The ²V terms of g⁷ with Coulomb repulsion on a sphere: a test of Hund's first rule by pair counting

Seven electrons occupy the 18 states of one l = 4 shell, without spin–orbit coupling. With n_λ the number of pairs of orbital angular momentum λ,
H = 100 n₀ + 17 n₁ + 20 n₂ − 7 n₃ − n₄ − 17 n₅ − 6 n₆ − 18 n₇ + 20 n₈,
scaled and rounded from Coulomb repulsion on a sphere's surface, less its monopole part. Bound E, the lowest of the four ²V terms, and compare it with the term that Hund's rules pick.

Bounds are rounded outwards (lower ones down, upper ones up), the certificate's collected terms down, and the distance to Hund's term up. Gaps and percentages come from the printed numbers.

Hund's term ⁸K occurs once and contains the determinant with m = 4, 3, 2, 1, 0, −1, −2 up. That has n₁ = 5/3, n₃ = 35/9, n₅ = 55/9 and n₇ = 28/3, so E(⁸K) ≈ −270.78.

Minimizing ⟨H⟩ over mean n_λ ≥ 0, under conditions that every state obeys, bounds E from below. Of the 21 pairs, spin 1/2 makes Y = n₁ + n₃ + n₅ + n₇ = S(S + 1)/2 + 3·7·5/8 = 27/2 triplets. L = 16 fixes X = 2 n₁ + 6 n₂ + 12 n₃ + 20 n₄ + 30 n₅ + 42 n₆ + 56 n₇ + 72 n₈ at 272 + 7·5·20 = 972. So E ≥ −284.2, at n₅ = 99/26, n₆ = 15/2 and n₇ = 126/13. The squares of the charge and spin multipoles of rank k ≤ 8 can't be negative: G_k = 7 + 2 Σ R_k n_λ ≥ 0 and G′_k = 21 + 2 (Σ_(λ odd) − 3 Σ_(λ even)) R_k n_λ ≥ 0, with the 6j symbol R_k = 9(−1)^λ{4 4 λ; 4 4 k}. With v particles unpaired (the seniority), the quasi-spin Casimir gives n₀ = (7 − v)(13 − v)/36. The levels divide into 1 with v = 5 and 3 with v = 7, so n₀ ≤ 4/9.

Each step imposes the violated condition that raises the bound most. Bounds come from the unrounded minima.
1. G₂ = 7 + (1540 n₀ + 1309 n₁ + 883 n₂ + 334 n₃ − 230 n₄ − 665 n₅ − 791 n₆ − 392 n₇ + 784 n₈)/770 is −8.93 there. Imposing G₂ ≥ 0 gives E ≥ −217.7, at n₃ ≈ 0.2146, n₄ ≈ 6.049, n₇ ≈ 13.285 and n₈ ≈ 1.451. In its place, G₃ (which was −2.8) would give −256.7, G′₅ (which was −3.7) would give −280.8 and G′₄ (which was −0.59) would give −283.2.
2. G₄ = 7 + (2002 n₀ + 1001 n₁ − 299 n₂ − 949 n₃ − 467 n₄ + 581 n₅ + 721 n₆ − 784 n₇ + 196 n₈)/1001 is −6.15 there. Imposing G₄ ≥ 0 gives E ≥ −195.9, at n₃ ≈ 3.544, n₄ ≈ 0.1584, n₆ = 293/55, n₇ ≈ 9.956 and n₈ ≈ 2.014. In its place, G′₃ (which was −12) would give −208.3 and G₅ (which was −1.1) would give −215.5.
3. G₃ = 7 − (770 n₀ + 539 n₁ + 167 n₂ − 191 n₃ − 365 n₄ − 245 n₅ + 119 n₆ + 392 n₇ − 196 n₈)/385 is −1.85 there. Imposing G₃ ≥ 0 gives E ≥ −194.4, at n₃ ≈ 2.47, n₄ ≈ 1.40, n₅ ≈ 1.04, n₆ ≈ 3.85, n₇ ≈ 9.99 and n₈ ≈ 2.25. In its place, G′₄ (which was −2.6) would give −195.8.
Now all 16 hold. For a certificate, subtract the conditions with rounded multipliers, collect terms, and give all 21 pairs the lowest coefficient:
H ≥ H − 12.8 G₂ − 3.802 G₄ − 0.8128 G₃ + 12.87 (Y − 27/2) − 0.03807 (X − 972)
≥ −258.645 + 68.421 n₀ + 5.369 n₁ + 6.581 n₂ + 3.062 n₃ + 3.065 n₄ + 3.058 n₅ + 3.062 n₆ + 3.059 n₇ + 3.067 n₈
≥ −258.645 + 21·3.058 ≥ −194.5. The unrounded certificate, which isn't printed, proves the stronger −194.4.

The best ²V vector in 10 determinants, with n_λ ≈ 0.04, 0.31, 0.42, 0.96, 1.45, 3.52, 2.25, 8.71, 3.34, gives E ≤ −153.6. Its excess of 40.9 over −194.5 comes from the certificate's terms (multiplier times value in the unrounded state), led by 12.8·1.70 for G₂ (53%), 3.802·3.18 for G₄ (30%), 65.363·0.0389 for n₀ (6%), 0.8128·2.53 for G₃ (5%) and 3.523·0.420 for n₂ (4%). The linear program (3 ms) leaves a gap of 35% of 117.2, that vector's distance to ⁸K. For O cubic in the fermion operators, O†O + OO† ≥ 0 has no three-body part. These T1 and T2 conditions (0.1 s) raise the bound to −167.9 (gap 12%).
So 102.8 ≤ E − E(⁸K) ≤ 117.2, with the lower bound from the run with T1 and T2, whose own certificate isn't printed. The ²V terms obey Hund's first rule, as is proved from step 1 on.

Lower and upper bounds on the lowest term of each of these types, measured from ⁸K:
term | how many | linear program | + T1, T2 | at most
²O | 22 | 72.0 | 95.5 | 118.5
²Q | 17 | 72.7 | 96.6 | 119.4
²R | 13 | 73.4 | 98.0 | 115.8
²T | 9 | 74.1 | 99.5 | 119.7
²U | 6 | 75.1 | 101.0 | 116.1
²V | 4 | 76.3 | 102.8 | 117.2
²W | 2 | 77.6 | 104.9 | 120.7
²X | 1 | 79.0 | 108.9 | 121.7
²Y | 1 | 86.6 | 117.9 | 126.1